A Landau-level droplet of six spin-polarized fermions at L = 27 with V₁ and V₃ repulsion: bounds from smaller clusters

Six spin-polarized fermions in the plane are restricted to one Landau level, with orbitals of angular momentum 0, 1, 2, … and total angular momentum L = 27, which leaves 58 states. A pair of relative angular momentum m (odd) has the energy V_m = 1 at m = 1, 0.25 at m = 3 and 0 beyond. Bound the least interaction energy E.

Bounds are rounded outwards (lower ones down, upper ones up), the certificate's constant down, and the first term of each S(x) up. Gaps come from the printed numbers.

The energy is Σ V_m n_m, where n_m ≥ 0 is the mean number of pairs with that m, so conditions on the n_m bound it from below. The m of the 15 pairs sum to 6/2 times the part of L that isn't in the centre of mass, so Σ m n_m ≤ 6·27/2 = 81, a mean m ≤ 27/5. That allows n₅ = 15, so it gives only E ≥ 0.

The guiding-centre structure factor at wave number √x is a mean square. Averaged over directions, that says S(x) = 3 exp(x/2) + Σ n_m L_m(x) ≥ 0, with Laguerre's L_m. With the first term rounded up, that optimum has S(0.7) ≈ 4.26 + 15·(−0.573) ≈ −4.3. Imposing it at 19 points up to x = 5 gives 2.56, at n₃ ≈ 10.24, n₅ ≈ 0.0382, n₉ ≈ 0.918 and n₁₁ ≈ 3.80 (rounded afterwards). The rounded certificate is V_m ≥ 0.9189 − 0.0972 m + 0.202 L_m(0.7) + 0.556 L_m(0.8) for m = 1, 3, …, 27, so E ≥ 15·0.9189 − 0.0972·81 − 0.202·4.26 − 0.556·4.48 ≥ 2.55. The unrounded certificate, which isn't printed, proves the stronger 2.56.

Clusters give another bound. Let e_k(M) be the least energy of k particles with angular momentum M. Any k of the six have the same energy per pair as the whole, and a mean internal M ≤ 27(k − 1)/5, so the lower convex hull of e_k over all M ≤ 27 bounds that energy. Only M near the mean are listed, but the hull also takes in the others, bounded by diagonalization or by the hull for k − 1.
k = 3, mean M ≤ 54/5: for M = 6 to 15, e₃ ≥ 1.0312, 1.0312, 1.0078, 0.3377, 0.3377, 0.3377, 0.0757, 0.0757, 0.0757, 0. The hull rests on M = 9 and 12, so E ≥ (15/3)·[(2/5)·0.3377 + (3/5)·0.0757] ≥ 0.90.
k = 4, mean M ≤ 81/5: for M = 12 to 21, e₄ ≥ 1.8916, 1.7468, 1.1318, 1.1318, 1.1009, 1.0927, 0.5133, 0.5133, 0.4966, 0.4966. The hull rests on M = 14 and 18, so E ≥ (15/6)·[(9/20)·1.1318 + (11/20)·0.5133] ≥ 1.97.
k = 5, mean M ≤ 108/5: for M = 17 to 26, e₅ ≥ 3.416, 2.784, 2.7429, 2.2654, 2.2654, 1.9401, 1.9257, 1.8592, 1.3589, 1.3589. The hull rests on M = 20 and 25, so E ≥ (15/10)·[(17/25)·2.2654 + (8/25)·1.3589] ≥ 2.96.

From above, the best single configuration, in the orbitals 2, 3, 4, 5, 6, 7, has n₁, n₃, …, n₁₅ ≈ 3.37, 2.56, 2.72, 2.81, 2.02, 1.10, 0.42, 0 and, from all its unrounded n_m, E ≤ 4.02. Diagonalization gives 2.58, 4.11, 2.79, 2.14, 1.50, 0.91, 0.55, 0.31 and E ≤ 3.61.
bound | largest matrix | E ≥ | gap/3.61 | time
pairs | 1 | 0.00 | 100% | –
pairs and S(x) | 1 | 2.56 | 29% | 7 ms
k = 3 | 19 | 0.90 | 75% | 10 ms
k = 4 | 54 | 1.97 | 45% | 10 ms
k = 5 | 119 | 2.96 | 18% | 30 ms

For L = 24 to 29, the best of these methods, rerun at each L, put E in [3.70, 4.54], [3.39, 3.96], [3.18, 3.96], [2.96, 3.61], [2.74, 3.61], [2.52, 3.34].